Slicing a valley into transverse oscillators

(a) A particle in two dimensions has H = −∇² + V with V = x⁴/2 + (x² + 1/2)²(y − x/2)² (ħ²/2m = 1). E₀ is its lowest energy. Bound E₀ from below by solving for y at fixed x, and from above by a trial state.
(b) As in (a), with V = x⁴ + (x² + 1/2)²(y − x/2)².
(c) As in (a), with V = 3x⁴ + (x² + 1/2)²(y − x/2)².

Bounds are rounded outwards (lower ones down, upper ones up). Gaps and percentages come from the rounded numbers as printed.

(a) At fixed x the y oscillator has energy at least x² + 1/2. So E₀ is at least the lowest level of a particle on the line, for which now V = x⁴/2 + x² + 1/2. Its ground state is even, so work on x > 0. For real W(x), integrating ‖ψ′ + Wψ‖² by parts gives H = A†A + U, with A = d/dx + W and U = V + W′ − W² (W(0) = 0 leaves no boundary term). As A†A ≥ 0, E₀ ≥ inf U, and a number lies under U if the difference can be written with no negative term.

With W = ax, U = x⁴/2 + (1 − a²)x² + a + 1/2, and inf U is largest near a = 1.19. For W = 5x/4,
  W′ = 5/4 and W² = 25x²/16
  U = x⁴/2 − 9x²/16 + 7/4
  U − 815/512 = x⁴/2 − 9x²/16 + 81/512 = (1/2)(x² − 9/16)² ≥ 0
so E₀ ≥ 815/512 > 1.591.

With W = bx² + ax, U = (1/2 − b²)x⁴ − 2abx³ + (1 − a²)x² + 2bx + a + 1/2, and inf U is largest near a = 1.18 and b = 0.164. For W = x²/6 + 7x/6,
  W′ = x/3 + 7/6 and W² = x⁴/36 + 7x³/18 + 49x²/36
  U = 17x⁴/36 − 7x³/18 − 13x²/36 + x/3 + 5/3
  U − 5/3 = 17x⁴/36 − 7x³/18 − 13x²/36 + x/3 = (17/36)x²(x − 1)² + (5/9)x(x − 3/4)² + x/48 ≥ 0
so E₀ ≥ 5/3 > 1.666.

Upper bound, in the plane. Under ψ², let x and y − κx/2 be independent Gaussians with variances α and β, and means 0. The Gaussian has ⟨H⟩ = 1/(4α) + 1/(4β) + κ²/(16β) + 3α²/2 + β(3α² + α + 1/4) + (1 − κ)²(15α³/4 + 3α²/4 + α/16), and α = 1/3, β = 1/2 and κ = 2/3 give E₀ ≤ 3/4 + 1/2 + 1/18 + 1/6 + 11/24 + 35/1296 = 2537/1296 < 1.958.

So 1.666 ≤ E₀ ≤ 1.958, a gap of 16% of the zero-point energy. Numerically (uncertified) E₀ ≈ 1.8692. On the same scale the lower bounds 1.591 and 1.666 miss it by 15% and 11%, and the upper by 4.8%. The problem on the line has its level near 1.7419, so slicing causes 63% of the best lower bound's miss.

(b) At fixed x the y oscillator has energy at least x² + 1/2. So E₀ is at least the lowest level of a particle on the line, for which now V = x⁴ + x² + 1/2.

With W = ax, U = x⁴ + (1 − a²)x² + a + 1/2, and inf U is largest near a = 1.33. For W = 4x/3,
  W′ = 4/3 and W² = 16x²/9
  U = x⁴ − 7x²/9 + 11/6
  U − 5/3 = x⁴ − 7x²/9 + 1/6 = (x² − 7/18)² + 5/324 ≥ 0
so E₀ ≥ 5/3 > 1.66.

With W = bx² + ax, U = (1 − b²)x⁴ − 2abx³ + (1 − a²)x² + 2bx + a + 1/2, and inf U is largest near a = 1.31 and b = 0.267. For W = x²/4 + 4x/3,
  W′ = x/2 + 4/3 and W² = x⁴/16 + 2x³/3 + 16x²/9
  U = 15x⁴/16 − 2x³/3 − 7x²/9 + x/2 + 11/6
  U − 53/30 = 15x⁴/16 − 2x³/3 − 7x²/9 + x/2 + 1/15 = x(x − 5/6)²(15x/16 + 43/48) + (37/576)(x − 1)² + 11x/1728 + 7/2880 ≥ 0
so E₀ ≥ 53/30 > 1.76.

Upper bound, in the plane. The Gaussian has ⟨H⟩ = 1/(4α) + 1/(4β) + κ²/(16β) + 3α² + β(3α² + α + 1/4) + (1 − κ)²(15α³/4 + 3α²/4 + α/16), and α = 3/10, β = 3/5 and κ = 3/5 give E₀ ≤ 5/6 + 5/12 + 3/80 + 27/100 + 123/250 + 3/100 = 4159/2000 < 2.08.

So 1.76 ≤ E₀ ≤ 2.08, a gap of 16% of the zero-point energy. Numerically (uncertified) E₀ ≈ 2.003. On the same scale the lower bounds 1.66 and 1.76 miss it by 17% and 12%, and the upper by 3.8%. The problem on the line has its level near 1.892, so slicing causes 46% of the best lower bound's miss.

(c) At fixed x the y oscillator has energy at least x² + 1/2. So E₀ is at least the lowest level of a particle on the line, for which now V = 3x⁴ + x² + 1/2.

With W = ax, U = 3x⁴ + (1 − a²)x² + a + 1/2, and inf U is largest near a = 1.67. For W = 3x/2,
  W′ = 3/2 and W² = 9x²/4
  U = 3x⁴ − 5x²/4 + 2
  U − 28/15 = 3x⁴ − 5x²/4 + 2/15 = 3(x² − 5/24)² + 1/320 ≥ 0
so E₀ ≥ 28/15 > 1.866.

With W = bx² + ax, U = (3 − b²)x⁴ − 2abx³ + (1 − a²)x² + 2bx + a + 1/2, and inf U is largest near a = 1.62 and b = 0.530. For W = 3x²/5 + 8x/5,
  W′ = 6x/5 + 8/5 and W² = 9x⁴/25 + 48x³/25 + 64x²/25
  U = 66x⁴/25 − 48x³/25 − 39x²/25 + 6x/5 + 21/10
  U − 21/10 = 66x⁴/25 − 48x³/25 − 39x²/25 + 6x/5 = x(x − 3/4)²(66x/25 + 51/25) + 3x²/200 + 21x/400 ≥ 0
so E₀ ≥ 21/10 = 2.1.

Upper bound, in the plane. The Gaussian has ⟨H⟩ = 1/(4α) + 1/(4β) + κ²/(16β) + 9α² + β(3α² + α + 1/4) + (1 − κ)²(15α³/4 + 3α²/4 + α/16), and α = 1/5, β = 3/5 and κ = 2/5 give E₀ ≤ 5/4 + 5/12 + 1/60 + 9/25 + 171/500 + 261/10000 = 72343/30000 < 2.412.

So 2.100 ≤ E₀ ≤ 2.412, a gap of 13% of the zero-point energy. Numerically (uncertified) E₀ ≈ 2.3509. On the same scale the lower bounds 1.866 and 2.100 miss it by 21% and 11%, and the upper by 2.6%. The problem on the line has its level near 2.2696, so slicing causes 32% of the best lower bound's miss.